Slowest relaxation of a stirred mixture of 4 species

N particles react by
2A ⇌ 2B, k = 4 forward, 1 back
A + B ⇌ 2B, k = 2 forward, 1 back
A + C ⇌ A + D, k = 4 forward, 2 back
A + C ⇌ B + D, k = 8 forward, 2 back
2C ⇌ C + D, k = 2 forward, 1 back
2C ⇌ 2D, k = 4 forward, 1 back
at rates k·nn′/N, or k·n(n − 1)/N for like reactants. Bound the master equation's least nonzero decay rate Δ, over all compositions, as N → ∞.

All bounds are rounded outwards (lower ones down, upper ones up). The percentage width comes from the printed bounds.

Write dp/dt = −Hp/N. Detailed balance holds at A:B:C:D = 1:2:1:2, so H is similar to a sum of positive terms hᵢⱼ, one for each pair of particles. It conserves n(C) + n(D). Two particles: H = [[8,0,−2], [0,2,−2], [−8,−2,4]] on AA,AB,BB; H = [[12,−2,−2], [−4,2,0], [−8,0,2]] on AC,AD,BD; H = [[12,−1,−2], [−4,1,0], [−8,0,2]] on CC,CD,DD; and H = 0 on any other pair. So a pair term has norm 14.

Upper bounds. The fractions obey a′ = −8a² − 2ab − 8ac + 3b² + 2bd, b′ = 8a² + 2ab + 8ac − 3b² − 2bd, c′ = −12ac + 2ad + 2bd − 10c² + cd + 2d², d′ = 12ac − 2ad − 2bd + 10c² − cd − 2d². Near an equilibrium, linear observables are eigenfunctions up to an error of order 1/√N, so each nonzero eigenvalue x of the linearized dynamics is at least Δ. Among the species present, its matrix is minus the Jacobian. For absent species it is instead minus the rate matrix of one such particle in that background, which counts as lost when a reaction leaves two of them. A search for equilibria with low x gave these examples. By composition A:B:C:D,
1:2:0:0 has [[20,−10,0,0], [−20,10,0,0], [0,0,12,−6], [0,0,−12,6]]/3, x²(x − 6)(x − 10) = 0, so Δ ≤ 6.
0:0:1:2 has [[8,−4,0,0], [−8,4,0,0], [0,0,18,−9], [0,0,−18,9]]/3, x²(x − 4)(x − 9) = 0, so Δ ≤ 4.
1:2:6:12 has [[68,−34,8,−4], [−68,34,−8,4], [48,−24,120,−60], [−48,24,−120,60]]/21, x²(49x² − 658x + 1944) = 0, so Δ ≤ (47 − √265)/7 ≤ 4.389.
1:2:1:2 has [[28,−14,8,−4], [−28,14,−8,4], [8,−4,30,−15], [−8,4,−30,15]]/6, x²(2x² − 29x + 97) = 0, so Δ ≤ (29 − √65)/4 ≤ 5.235.
1:2:2:4 has [[36,−18,8,−4], [−36,18,−8,4], [16,−8,48,−24], [−16,8,−48,24]]/9, x²(9x² − 126x + 400) = 0, so Δ ≤ (21 − √41)/3 ≤ 4.866.

Lower bounds. H² sums products of pair terms that coincide (≥ 0), share one particle (T) or are disjoint (R ≥ 0). If T + tR ≥ κH for n particles and some fixed t, averaging over the n-subsets of N particles gives T + tR(n − 3)/(N − 3) ≥ κH(N − 2)/(n − 2). For large N the left side is at most H², so Δ ≥ κ/(n − 2). For n = 3, κ is the least generalized eigenvalue away from the zero mode. On the classes of connected states on which H acts:
AAA,AAB,ABB,BBB: H = [[24,0,−2,0], [0,12,−2,−6], [−24,−4,8,−6], [0,−8,−4,12]], T = [[384,0,−40,12], [0,104,−12,−60], [−480,−24,92,−60], [96,−80,−40,108]], 2κ³ − 65κ² + 650κ − 2040 = 0, κ = 6.728
AAC,AAD,ABC,ABD,BBC,BBD: H = [[32,−4,0,−2,−2,0], [−8,12,0,0,0,−2], [0,0,14,−2,−2,−4], [−16,0,−4,6,0,−2], [−8,0,−2,0,4,0], [0,−8,−8,−2,0,8]], T = [[688,−120,8,−48,−48,12], [−240,88,16,8,16,−16], [32,32,64,−4,−24,−28], [−384,32,−8,40,40,−16], [−192,32,−24,20,0,8], [96,−64,−56,−16,16,40]], 119κ⁵ − 3454κ⁴ + 14856κ³ + 104480κ² − 694528κ + 816768 = 0, κ = −6.039
ACC,ACD,ADD,BCC,BCD,BDD: H = [[36,−3,−2,0,−2,0], [−12,15,−4,0,0,−4], [−8,−4,6,0,0,0], [0,0,0,12,−1,−2], [−16,0,0,−4,3,0], [0,−8,0,−8,0,6]], T = [[880,−104,−44,8,−50,12], [−416,124,−12,32,16,−28], [−176,−12,24,0,16,0], [16,16,0,0,−2,−8], [−400,32,32,−8,20,0], [96,−56,0,−32,0,24]], 141κ⁵ − 4208κ⁴ + 15050κ³ + 63560κ² − 146960κ − 238272 = 0, κ = −2.982
CCC,CCD,CDD,DDD: H = [[36,−2,−2,0], [−12,14,−2,−6], [−24,−4,4,0], [0,−8,0,6]], T = [[876,−66,−48,12], [−396,102,6,−36], [−576,12,42,0], [96,−48,0,24]], 4κ³ − 129κ² + 801κ − 1188 = 0, κ = 2.226
That proves nothing.
For n = 4, t = 1, κ is the least generalized eigenvalue away from the zero mode. On the classes of connected states on which H acts:
AAAA,AAAB,AABB,ABBB,BBBB: H = [[48,0,−2,0,0], [0,30,−2,−6,0], [−48,−6,20,−6,−12], [0,−24,−8,18,−12], [0,0,−8,−6,24]], T + R = [[1920,0,−112,12,24], [0,792,−56,−204,96], [−2688,−168,504,−96,−312], [384,−816,−128,456,−336], [384,192,−208,−168,528]], 17κ⁴ − 1824κ³ + 70144κ² − 1147648κ + 6778624 = 0, κ = 16.89
the 8 states connected to AAAC: κ = −1.347
the 9 states connected to AACC: κ = −0.7235
the 8 states connected to ACCC: κ = −0.1303
CCCC,CCCD,CCDD,CDDD,DDDD: H = [[72,−3,−2,0,0], [−24,39,−4,−6,0], [−48,−12,18,−3,−12], [0,−24,−4,9,0], [0,0,−8,0,12]], T + R = [[4368,−270,−140,24,24], [−2160,1278,−112,−192,48], [−3360,−336,372,6,−192], [768,−768,8,162,0], [384,96,−128,0,120]], 11κ⁴ − 1208κ³ + 39288κ² − 432288κ + 1412208 = 0, κ = 5.837
That proves nothing.

Lower bounds on Δ as n grows. Knabe's version uses only the n-particle gap ε and the pair term's norm, and the other columns are κ/(n − 2):
n | largest matrix | gap ε of H ≥ | Knabe (ε − 14)/(n − 2) | t = 0 | t = 1 | t = 100 | seconds
3 | 6 | 2.631 | none | fails (≈ −6.0) | fails (≈ −6.0) | fails (≈ −6.0) | 0.02
4 | 9 | 6.348 | none | fails (≈ −1.6) | fails (≈ −0.67) | 0.0370 | 0.04
5 | 12 | 11.01 | none | none | 1.10 | 1.75 | 0.05
7 | 20 | 19.76 | 1.152 | 1.65 | 2.15 | 2.61 | 0.09
10 | 36 | 31.84 | 2.23 | 2.24 | 2.80 | 3.12 | 0.1
15 | 72 | 51.87 | 2.91 | 2.39 | 3.25 | 3.45 | 0.3
25 | 182 | 91.89 | 3.38 | 2.43 | 3.56 | 3.68 | 2

So 3.68 ≤ Δ ≤ 4, a width of 8.0% of the upper bound. A worst state (uncertified) at n = 25, t = 100 has mean composition 3:1:32:64%, against 0:0:33:67% for the best equilibrium above.